Certified correlations of the spin-(½, 3/2) Heisenberg chain with a field along z

Each cell n ∈ ℤ has spins aₙ and bₙ of lengths ½ and 3/2 (ħ = 1), and

H = Σₙ [aₙ·bₙ + bₙ·aₙ₊₁ − 0.25 (aᶻₙ + bᶻₙ)].

Bound the mean of O = aᶻₙbᶻₙ, averaged over n, in every ground state, and then other correlations.

Bounds, including those on probabilities, are rounded outwards (lower ones down, upper ones up). Widths and probabilities come from the printed bounds.

The spectrum of O runs from −0.75 to 0.75. A matrix-product state of bond dimension χ = 32 has energy at most U = −2.2172 per cell. A ground state of H is a trial state for H + tΣₙO, so if that operator's energy is at least L(t), then t⟨O⟩ ≥ L(t) − U.

For t = 0.25, that operator is the sum of the translates of

K = 0.58 a₂·b₂ + 0.42 a₃·b₃ + 0.4 b₁·a₂ + 0.6 b₂·a₃ − 0.16 aᶻ₂ − 0.09 aᶻ₃ + 0.08 bᶻ₁ − 0.43 bᶻ₂ + 0.1 bᶻ₃ + 0.16 aᶻ₂bᶻ₂ + 0.09 aᶻ₃bᶻ₃.

The lowest sectors of K begin at −2.351 for total Sᶻ = 3/2, −2.360 for 5/2 and −2.3645 for 7/2. So ⟨O⟩ ≥ (−2.365 + 2.2172)/0.25 ≥ −0.592.

For t = −0.25, take

K = 0.59 a₂·b₂ + 0.41 a₃·b₃ + 0.46 b₁·a₂ + 0.54 b₂·a₃ − 0.02 aᶻ₂ − 0.23 aᶻ₃ + 0.01 bᶻ₁ − 0.27 bᶻ₂ + 0.01 bᶻ₃ − 0.23 aᶻ₂bᶻ₂ − 0.02 aᶻ₃bᶻ₃.

The lowest sectors of K begin at −2.082 for total Sᶻ = 3/2, −2.095 for 5/2 and −2.0971 for 7/2. So ⟨O⟩ ≤ (−2.098 + 2.2172)/(−0.25) ≤ −0.476.

Averaged over translations, any state's density matrix on the consecutive sites a₁, b₁, a₂, b₂, a₃, b₃ (written a₁…b₃) has equal marginals on its first and last four spins. Minimizing the energy over all such matrices, at round values of t picked with hindsight from the optimization below, gives:

t | L(t) | ⟨O⟩
−0.5 | −1.995 | ≤ −0.444
−0.2 | −2.1164 | ≤ −0.504
−0.1 | −2.1680 | ≤ −0.492
0.1 | −2.2769 | ≥ −0.597
0.2 | −2.3338 | ≥ −0.583
0.5 | −2.513 | ≥ −0.592

With t optimized for each side, and shown rounded, the interval closes as follows. Each row rests on separate certificates, which are not printed. Widths are fractions of the operator's spectral range.

best cluster tried of each length, by L(0) | L(0) | best t (lower, upper) | ⟨O⟩ | width | time
b₁a₂b₂ | −2.269 | 1.26, −0.394 | −0.657 to −0.399 | 17% | 0.1 s
a₁…b₂ | −2.25001 | 0.76, −0.44 | −0.623 to −0.402 | 15% | 0.2 s
b₁…b₃ | −2.2230 | 0.278, −0.21 | −0.585 to −0.489 | 6.4% | 0.6 s
a₁…b₃ | −2.2216 | 0.24, −0.207 | −0.583 to −0.504 | 5.3% | 2 s

Without any U, a₁…b₃ allows −0.75 to 0.75; with U = −1.74999 (χ = 1), −0.75 to 0.064; with U = −2.2143 (χ = 2), −0.593 to −0.492.

The same method bounds other means. The last two columns, from the density matrix that gives L(0) and from the trial state, are uncertified.

operator | spectral range | proved on a₁…b₃ | width | at L(0) | trial state
aₙ·bₙ | 2 | −1.035 to −0.932 | 5.2% | −0.986 | −0.984
aᶻₙ | 1 | −0.380 to −0.321 | 5.9% | −0.352 | −0.357
bᶻₙ | 3 | 1.318 to 1.380 | 2.1% | 1.352 | 1.357
(bᶻₙ)² | 2 | 1.917 to 2.023 | 5.3% | 1.973 | 1.984
aᶻₙbᶻₙ | 1.5 | −0.583 to −0.504 | 5.3% | −0.545 | −0.552
aˣₙbˣₙ + aʸₙbʸₙ | 2 | −0.494 to −0.383 | 5.6% | −0.441 | −0.432
aᶻₙaᶻₙ₊₁ | 0.5 | 0.112 to 0.151 | 7.8% | 0.132 | 0.134
aˣₙaˣₙ₊₁ + aʸₙaʸₙ₊₁ | 1 | 0.055 to 0.094 | 3.9% | 0.074 | 0.063
bᶻₙbᶻₙ₊₁ | 4.5 | 1.739 to 1.902 | 3.6% | 1.826 | 1.840

These averages over n have consequences. The spins aₙ and bₙ are entangled for at least some n, as −0.932 < −0.75, the limit for separable states. The spin bₙ has z component ±3/2 with mean probability 83.3 to 88.7%.